Weighted clusters for the spin-1 Heisenberg model on the square-kagome lattice, J = (1, 0.8)

Spins 1 sit on the infinite square-kagome lattice (corner-sharing triangles around squares and octagons). Its 2D cell has six sites (A1, A2, B1 to B4), and B2(0,1) is B2 shifted by (0,1) cells. Each cell's twelve bonds form two symmetry classes:
class 1, J₁ = 1: A1–B1, A1–B2(0,1), A1–B3, A1–B4(0,1), A2–B1(−1,0), A2–B2(−1,0), A2–B3, A2–B4 (making a connected net)
class 2, J₂ = 0.8: B1–B2, B1–B3, B2–B4, B3–B4 (making squares)
H = Σ J Sᵢ·Sⱼ counts each bond once, with ħ = 1. Bound the ground-state energy per site, e.

Bounds are rounded outwards (lower ones down, upper ones up). Unless stated otherwise, gaps and percentages come from the printed numbers.

Let c₁, c₂ be the means of ⟨S·S⟩ over each class. Then e = (4/3)c₁ + (8/15)c₂. Adding angular momenta shows 4c₁ ≥ −5 on a four-arm star (A1, B1, B3, B2(0,1), B4(0,1)) and 2c₁ + c₂ ≥ −3 on a triangle (A1, B1, B3). Multiplying by 1/15 and 8/15 and summing gives e ≥ −1.9334.

Any state bounds e from above. These repeat a unit along the given cell vectors, perhaps with commuting or disjoint gates on top, so that interval arithmetic can evaluate them on the infinite lattice.
optimized unit | repeated by | e ≤
six unentangled spins | (1,0) (0,1) | −0.95 + 10⁻⁶
six spins with 12 commuting gates exp(−iθSᶻSᶻ), one a bond, in local axes | (1,0) (0,1) | −1.1945
one 10-site and one 8-site cluster | (1,1) (1,−2) | −1.1934
two 9-site and one 6-site cluster joined by six 3-site gates | (2,0) (1,−2) | −1.2885

For Anderson's cluster bound, spread one cell's total couplings, 8 for c₁ and 3.2 for c₂, over the matching terms in a cluster, to make an operator W. Averaged over its symmetry copies, ⟨W⟩ = 6e in the ground state, so e ≥ λ/6 for its lowest eigenvalue λ. The weights can be tuned, and other terms added with weights that cancel over equivalent places, since neither changes that average. These are six of 46 clusters tried with tuned weights, each the best trade-off of bound and simplicity in its size range, except V, picked as a weaker contrast:
I, A1 with three of its four neighbours: A1, B1, B3, B2(0,1)
II, A1 with its four neighbours: A1, B1, B3, B2(0,1), B4(0,1)
III, a class-1 bond with its five neighbours: A1, B1, B3, B2, A2(1,0), B2(0,1), B4(0,1)
IV, a class-1 bond with its five neighbours and one further site: A1, B1, B3, B2, A2(1,0), B2(0,1), B4(0,1), A1(0,−1)
V, a class-2 square with its four neighbours: B1, B2, B4, B3, A1, A2, A1(0,−1), A2(1,0)
VI, a triangle with its six neighbours and one further site: A1, B1, B3, B2, B4, A1(0,−1), A2, A2(1,0), B2(0,1), B4(0,1)

The table has certified lower bounds on e, with the number of free weights in brackets. The gap is from a row's best bound to the best trial state's energy, relative to that energy's magnitude, 1.2885.
cluster | sites | bonds by class | equal weights | tuned weights | added pair terms | added four-site terms | gap | seconds
I | 4 | 3+1 | −1.9556 | −1.7633 (2) | −1.6127 (4) | none free | 25% | <0.1
II | 5 | 4+2 | −1.5334 | none free | none free | none free | 19% | <0.1
III | 7 | 6+3 | −1.5428 | −1.4562 (7) | −1.4282 (20) | −1.4252 (35) | 11% | 1
IV | 8 | 7+3 | −1.6397 | −1.4556 (8) | −1.4243 (30) | −1.4206 (66) | 10% | 4
V | 8 | 8+4 | −1.5651 | none free | none free | none free | 21% | <0.1
VI | 10 | 10+5 | −1.5058 | −1.4197 (7) | −1.3982 (24) | not run | 8.5% | 25
On VI, tuned weights close 40% of the gap from −1.5058 and added pair terms 9.9%. The 7 sites of III beat the 8 of V by 0.1399.

Number the sites of VI from 1 to 10. Each row's terms share its weight evenly.
for | terms | equal weight | mean in a ground state of that W | tuned weight
c₁ | 1–2, 1–3 | 1.6 | −0.373 | 3.22
c₁ | 1–9, 1–10 | 1.6 | −0.925 | 1.85
c₁ | 2–8, 3–7 | 1.6 | −1.205 | 1.13
c₁ | 4–6, 5–6 | 1.6 | −1.270 | 0.89
c₁ | 4–8, 5–7 | 1.6 | −1.286 | 0.91
c₂ | 2–3 | 0.64 | −1.254 | 1.25
c₂ | 2–4, 3–5 | 1.28 | 0.278 | 1.03
c₂ | 4–5 | 0.64 | 0.231 | 0.49
c₂ | 9–10 | 0.64 | −1.000 | 0.43
Equal weights let c₁ be −1.286 on 4–8 but −0.373 on the equivalent 1–2. Tuning gives these two terms the weights 0.46 and 1.6, and both means become −0.835 in a mixture of the tuned W's lowest states. For total Sᶻ = 0, 1, 2, 3, 4, W's lowest levels are −8.5178, −8.5178, −8.4737, −8.2120, −7.7425, and no other sector goes below the least of them. With these rounded weights, interval Cholesky factorization proves W ≥ −8.5179, so e ≥ −1.4197.

That optimum still tells apart operators that the lattice makes equivalent. Added terms equalize the sets (a), (b) and (c) in turn, each the best of up to four tried, using ten of the 17 further free weights.
set | added terms | mean just before its turn | weight
(a) | (S·S)² on 2–3 | 1.313 | −0.102
(a) | (S·S)² on 2–4, 3–5 | 1.378 | 0.244
(a) | (S·S)² on 4–5 | 1.389 | 0.095
(a) | (S·S)² on 9–10 | 1.000 | −0.237
(b) | (S·S)² on 1–2, 1–3 | 1.610 | 0.091
(b) | (S·S)² on 1–9, 1–10 | 1.628 | 0.26
(b) | (S·S)² on 2–8, 3–7 | 1.427 | −0.169
(b) | (S·S)² on 4–6, 5–6 | 1.508 | −0.054
(b) | (S·S)² on 4–8, 5–7 | 1.416 | −0.128
(c) | S·S on 1–4, 1–5 | −0.003 | 0.255
(c) | S·S on 2–6, 3–6 | −0.119 | −0.134
(c) | S·S on 2–7, 3–8 | −0.088 | −0.105
(c) | S·S on 4–7, 5–8 | −0.061 | −0.016
The nine earlier weights are now 3.258, 2.502, 0.728, 0.74, 0.772, 1.016, 1.204, 0.507, 0.473. With this rounding, W ≥ −8.3944, so e ≥ −1.3991, a gain of 0.0206. With unrounded weights, the three steps bring 53.9%, 35.6% and 10.5% of the gain. The table's −1.3982 comes from a separate certificate, with all 24 free weights tuned to seven decimals.

The best lower bound is the table's entry for VI with added pair terms, whose certificate isn't printed. So −1.3982 ≤ e ≤ −1.2885, which is 0.3385 to 0.4482 below the unentangled state's −0.95. Diagonalizing 12 sites with periods (1,1) (1,−1) gives an uncertified −1.3752.
uncertified mean | optimum of cluster VI | best trial state | difference × coefficient in e
c₁ | −0.8058 | −0.7192 | 0.1155
c₂ | −0.6071 | −0.6181 | −0.0059
The last column adds up to 0.1096, which differs from cluster VI's gap of 0.1097 owing to rounding.

Retuning cluster IV, without added terms, at other values of J₂ gives these bounds, beside its uncertified means:
J₂ | e ≥ | c₁ | c₂
0.2 | −1.5224 | −1.24 | 0.95
0.4 | −1.3959 | −1.24 | 0.94
0.6 | −1.3639 | −0.84 | −0.59
1 | −1.5613 | −0.76 | −0.83
1.2 | −1.6766 | −0.72 | −0.90
1.6 | −1.9406 | −0.59 | −1.08
Used as a trial state at another J₂, the original ground state has energy e + ((2/3)c₂)(J₂ − 0.8), which can't be below that row's bound. Since e ≤ −1.2885, J₂ = 1.6 gives c₂ ≥ (−1.9406 + 1.2885)/(8/15) ≥ −1.223 and J₂ = 0.4 gives c₂ ≤ (−1.3959 + 1.2885)/(−4/15) ≤ 0.403.